Both bounds from the moments of r₁₂: masses 3 and 1 with the repulsion 1/(6r)

In the 3D continuum, two particles around a fixed centre have, in scaled units,
H = p₁²/6 + p₂²/2 − 1/r₁ − 1/r₂ + V, with V = 1/(6r₁₂).
Bound the lowest energy E.

Final and intermediate bounds are rounded outwards (lower ones down, upper ones up), with their terms rounded in the safe direction and Δ down. Gaps come from the printed bounds.

1. The bare state. Without V the ground state is φ = exp(−3r₁ − r₂), at −2, and the next level is 3/8 higher. That alone gives E ≥ −2. Convolving the two clouds gives u = r₁₂ the density −(81u/64 − 81u²/16)e^(−2u) + (81u/64 + 27u²/16)e^(−6u), so
⟨1/u⟩ = 57/64, ⟨u⟩ = 205/128, ⟨u²⟩ = 10/3, ⟨u³⟩ = 9851/1152, ⟨u⁴⟩ = 235/9, ⟨u⁵⟩ = 639755/6912.

2. Lower bounds. For any f(u), write ⟨f⟩φ as fφ plus a part orthogonal to φ. A state's overlap with the first is limited by its ⟨V⟩, and with the second by its excitation energy, through Cauchy–Schwarz. So E ≥ −2 + Δ whenever 0 < Δ < 3/8 and ⟨f⟩²/Δ ≥ ⟨f²/V⟩ + Var f/(3/8 − Δ).
f = 1 is Bazley's choice: ⟨1/V⟩ ≤ 9.6094 allows Δ = 0.10406, so E ≥ −1.89594.
f = 1 − 0.2u: f² = 1 − 0.4u + 0.04u², ⟨f⟩ ≥ 0.67968, ⟨f²/V⟩ ≤ 3.6617 and Var f ≤ 0.03074. As 0.67968²/0.1221 ≥ 3.6617 + 0.03074/(3/8 − 0.1221), E ≥ −1.8779.
f = 1 − 0.4u + 0.05u²: f² = 1 − 0.8u + 0.26u² − 0.04u³ + 0.0025u⁴, ⟨f⟩ ≥ 0.52604, ⟨f²/V⟩ ≤ 2.0710 and Var f ≤ 0.03193. As 0.52604²/0.12582 ≥ 2.0710 + 0.03193/(3/8 − 0.12582), E ≥ −1.87418.

3. Upper bounds. The trial state g(u)φ lies ⟨(2/3)g′² + Vg²⟩/⟨g²⟩ above −2.
g = 1: E ≤ −2 + 0.14844 = −1.85156.
g = 1 + 0.13u: g² = 1 + 0.26u + 0.0169u² and g′² = 0.0169, so E ≤ −2 + (0.01127 + 0.19629)/1.4727 ≤ −1.85906.
A quadratic term would gain less than 0.0003 (uncertified).

Result: −1.87418 ≤ E ≤ −1.85906. Relative to the trial energy's rise above step 1, 0.14094, the gaps are 26.2% (constant f), 13.4% (linear f) and 10.7% (quadratic f). A large basis gives −1.86060 (uncertified), 0.01358 above the lower bound and 0.00154 below the upper.